Weighted clusters for the Kitaev model in a field on the honeycomb lattice, h = 0.4

Spins 1/2 with Pauli matrices σ = (X, Y, Z) sit on the infinite honeycomb lattice. Its 2D cell has two sites (A1, A2), and A2(−1,0) is A2 shifted by (−1,0) cells. Each cell's three bonds are equivalent, with K = 1: x-bond A1–A2; y-bond A1–A2(−1,0); z-bond A1–A2(0,−1).
H = Σ K σᵞᵢσᵞⱼ − h Σ (Xᵢ + Yᵢ + Zᵢ) counts each bond once, with h = 0.4. Here γ is the bond's own axis. Bound the ground-state energy per site, e.

Bounds are rounded outwards (lower ones down, upper ones up), and the levels in the term-by-term sum down. Gaps and percentages come from the printed numbers.

Let k be the mean of ⟨σᵞσᵞ⟩ over the bonds and m that of ⟨X + Y + Z⟩ over the sites. Then e = 1.5 k − 0.4 m. A symmetry that permutes the bonds' axes permutes X, Y and Z with them, by a rotation that includes time reversal if the permutation is odd. One bond is diagonal in Bell states, with levels −1, −1, 1, 1. X + Y + Z is ±√3. Term by term, e ≥ −(3/2) × 1 − 0.6929 = −2.1929.

Any state bounds e from above. These repeat a unit along the given cell vectors, perhaps with commuting or disjoint gates on top, so that interval arithmetic can evaluate them on the infinite lattice.
optimized unit | repeated by | e ≤
two unentangled spins | (1,0) (0,1) | −0.62 + 10⁻⁶
two spins with 3 commuting gates exp(−iθSᶻSᶻ), one a bond, in local axes | (1,0) (0,1) | −0.7897
one 16-site cluster | (3,−2) (1,2) | −0.8223
one 16-site cluster joined by four 4-site gates | (3,−2) (1,2) | −0.8343

For Anderson's cluster bound, spread one cell's total couplings, 3 for k and −0.8 for m, over the matching terms in a cluster, to make an operator W. Averaged over its symmetry copies, ⟨W⟩ = 2e in the ground state, so e ≥ λ/2 for its lowest eigenvalue λ. The weights can be tuned, and other terms added with weights that cancel over equivalent places, since neither changes that average. These are five of 18 clusters tried with tuned weights, each the best trade-off of bound and simplicity in its size range, except IV, picked as a weaker contrast:
I, A1 with its three neighbours: A1, A2, A2(−1,0), A2(0,−1)
II, A1 with its three neighbours and three further sites: A1, A2, A2(−1,0), A2(0,−1), A1(−1,0), A1(0,−1), A2(−1,−1)
III, a hexagon with two of its six neighbours: A1, A2, A1(1,0), A2(1,−1), A1(1,−1), A2(0,−1), A1(0,−1), A1(2,−1)
IV, A1 with its three neighbours and four further sites: A1, A2, A2(−1,0), A2(0,−1), A1(1,−1), A1(−1,1), A1(1,0), A1(0,1)
V, a bond with its four neighbours and four further sites: A1, A2, A1(1,0), A1(0,1), A2(−1,0), A2(0,−1), A1(1,−1), A1(−1,1), A2(1,−1), A2(−1,1)

The table has certified lower bounds on e, with the number of free weights in brackets. The gap is from a row's best bound to the best trial state's energy, relative to that energy's magnitude, 0.8343.
cluster | sites | bonds | equal weights | tuned weights | added one- and two-site terms | added three-site terms | gap | seconds
I | 4 | 3 | −1.2055 | −1.1601 (1) | −0.9478 (4) | none free | 14% | 0.1
II | 7 | 7 | −1.0864 | −1.0732 (7) | −0.9437 (89) | not run | 13% | 3
III | 8 | 8 | −1.0818 | −1.0564 (7) | −0.9284 (116) | not run | 11% | 9
IV | 8 | 7 | −1.1476 | −1.0871 (7) | −0.9322 (116) | not run | 12% | 7
V | 10 | 11 | −1.0361 | −1.0210 (5) | not run | not run | 22% | 2
On III, tuned weights close 10% of the gap from −1.0818 and added one- and two-site terms 52%.

Number the sites of V from 1 to 10. Each row's terms share its weight evenly.
for | terms | equal weight | mean in a ground state of that W | tuned weight
k | 1–2 | 3/11 | −0.493 | 0.48
k | 1–5, 1–6, 2–3, 2–4 | 12/11 | −0.546 | 1.36
k | 3–9, 4–10, 5–8, 6–7 | 12/11 | −0.560 | 0.8
k | 7–9, 8–10 | 6/11 | −0.563 | 0.36
m | 1, 2 | −0.16 | −0.306 | −0.2
m | 3, 4, 5, 6 | −0.32 | 0.807 | −0.33
m | 7, 8, 9, 10 | −0.32 | 0.671 | −0.27
Equal weights let m be −0.306 on site 1 but 0.807 on the equivalent site 3. Tuning gives these two terms the weights −0.10 and −0.083, and both means become 0.661 in a mixture of the tuned W's lowest states. With these rounded weights, interval Cholesky factorization proves W ≥ −2.0426, so e ≥ −1.0213. The table's −1.0210 comes from a separate certificate, with the weights tuned to seven decimals.

The best lower bound is the table's entry for III with added one- and two-site terms, whose certificate isn't printed. So −0.9284 ≤ e ≤ −0.8343, which is 0.2143 to 0.3084 below the unentangled state's −0.62. Diagonalizing 16 sites with periods (3,−2) (1,2) gives an uncertified −0.8617.
uncertified mean | optimum of cluster III | best trial state | difference × coefficient in e
k | −0.5094 | −0.4441 | 0.0980
m | 0.4105 | 0.4203 | −0.0039
The last column adds up to 0.0941, which is cluster III's gap.

Retuning cluster III, without added terms, at other values of h gives these bounds, beside its uncertified means:
h | e ≥ | k | m
0 | −0.8486 | −0.57 | 0.004
0.2 | −0.9366 | −0.56 | 0.51
0.6 | −1.2153 | −0.45 | 0.89
0.8 | −1.4136 | −0.36 | 1.08
1.2 | −1.9110 | −0.17 | 1.38
Used as a trial state at another h, the original ground state has energy e + (−m)(h − 0.4), which can't be below that row's bound. Since e ≤ −0.8343, h = 1.2 gives m ≤ (−1.9110 + 0.8343)/(−0.8) ≤ 1.346 and h = 0 gives m ≥ (−0.8486 + 0.8343)/0.4 ≥ −0.036.